The ground-state spin of Fe₈ as a sulfide-bridged doubly bridged double cubane

All 8 sites are Fe³⁺ (s = 5/2). H = Σ J Sᵢ·Sⱼ over 14 bonds (model values, cm⁻¹):
J = 400 on 3–6, 4–5
J = 300 on 1–2, 1–3, 1–4, 2–3, 2–4, 3–4, 5–6, 5–7, 5–8, 6–7, 6–8, 7–8
Without diagonalizing, which total spin from 0 to 20 has the least energy E(S)? M is the total Sᶻ.

Bounds are rounded outwards (lower ones down, upper ones up). Differences and the percentage come from the printed bounds.

Lieb–Mattis fails on the loop 1–2–3–1, with its 3 antiferromagnetic bonds. A best collinear state turns 2, 3, 5, 7 down and frustrates 1–4, 2–3, 5–7, 6–8, for an energy −27500 + 2×7500 = −12500 and |M| = 0.

S(A) sums the spins on the sites A, and a ⊗ b → c gives the sizes of two spins and of their sum. In a coupled state Sᵢ acts as gᵢS(A) (projection theorem), with g = 1 at first. Joining A to B adds the energy K times the product S(A)·S(B), where K = Σ J gᵢgⱼ over the bonds between them:
  Align S(3,5) to 5: g = 1/2.
  Align S(4,6) to 5: g = 1/2.
  S₇ with S₈, 5/2 ⊗ 5/2 → 0: product (0 − 8.75 − 8.75)/2 = −8.75, K = 300, energy −2625.
  S₁ with S₂, 5/2 ⊗ 5/2 → 0: product (0 − 8.75 − 8.75)/2 = −8.75, K = 300, energy −2625.
  S(3,5) with S(4,6), 5 ⊗ 5 → 0: product (0 − 30 − 30)/2 = −30, K = 2×300×(1/2)×(1/2) + 2×400×(1/2)×(1/2) = 350, energy −10500.
So min E ≤ −2×2625 − 10500 = −15750, with S = 0. A matrix-product state certifies E(0) ≤ −15771. Any sector with a lower bound above that is out.

Split H − 600M into solvable pieces, whose minima add up to a lower bound. M′ is a piece's own M:
  400 S₃·S₆ is least at 5/2 ⊗ 5/2 → 0: 400×(−8.75) = −3500; likewise S₄·S₅
  150 S(1,2,3,4)² − 600M′ is least at spin 1: 150×2 − 600×1 = −300; likewise S(5,6,7,8)²
The pieces' fields total 600 on every site. Subtract the squares' s(s+1) terms, 10500. The sum is −2×3500 − 2×300 − 10500 = −18100, so at M = S, E(S) ≥ −18100 + 600S. That reaches −15771 at S ≈ 3.88, and excludes S ≥ 4.

A moment bound minimizes ⟨H⟩ requiring only ⟨O†O⟩ ≥ 0 for spin polynomials O of a given degree (at degree 3, scalars and vectors on connected sites), and that S² acts as S(S+1) in the moments used. Optimality adds two facts about a sector's lowest state: ⟨[H, Sᵢ·Sⱼ×Sₖ]⟩ = 0, and ⟨[O, [H, O]]⟩ ≥ 0 for O = Σ c Sᵢ·Sⱼ. Certified bounds on E(S) (costs are for S = 0), with a dash where one wasn't run:
S | multiplets | degree 1 (7 moments, <0.1 s) ≥ | degree 2 (67, <0.1 s) ≥ | + optimality (67, <0.1 s) ≥ | + degree 3 (278, 0.6 s) ≥ | trial ≤
0 | 2666 | −17501 | −15774 | −15774 | −15772 | −15771
1 | 7700 | −17351 | −15621 | −15621 | −15604 | −15567
2 | 11,900 | −17051 | −15317 | – | – | –
3 | 14,875 | −16601 | −14859 | – | – | –
4 | 16,429 | −16001 | −14249 | – | – | –
The spins not listed are already excluded.

Degree 1 removes none; degree 2 removes S = 1, 2 and 3. E(0) is enclosed to 1 cm⁻¹ (0.0063% of 15771). So the ground state has S = 0, as the collinear state suggests. The lowest level of another spin lies between −15604 + 15771 = 167 and −15567 + 15772 = 205 cm⁻¹ higher.

Uncertified, symmetrized ⟨Sᵢ·Sⱼ⟩ at S = 0 in the last relaxation (trial state in brackets), for one bond of each symmetry class: −8.75 (−8.75) on 1–2, −0.0001 (0.00) on 1–3, −7.26 (−7.26) on 3–4, −7.70 (−7.70) on 3–6.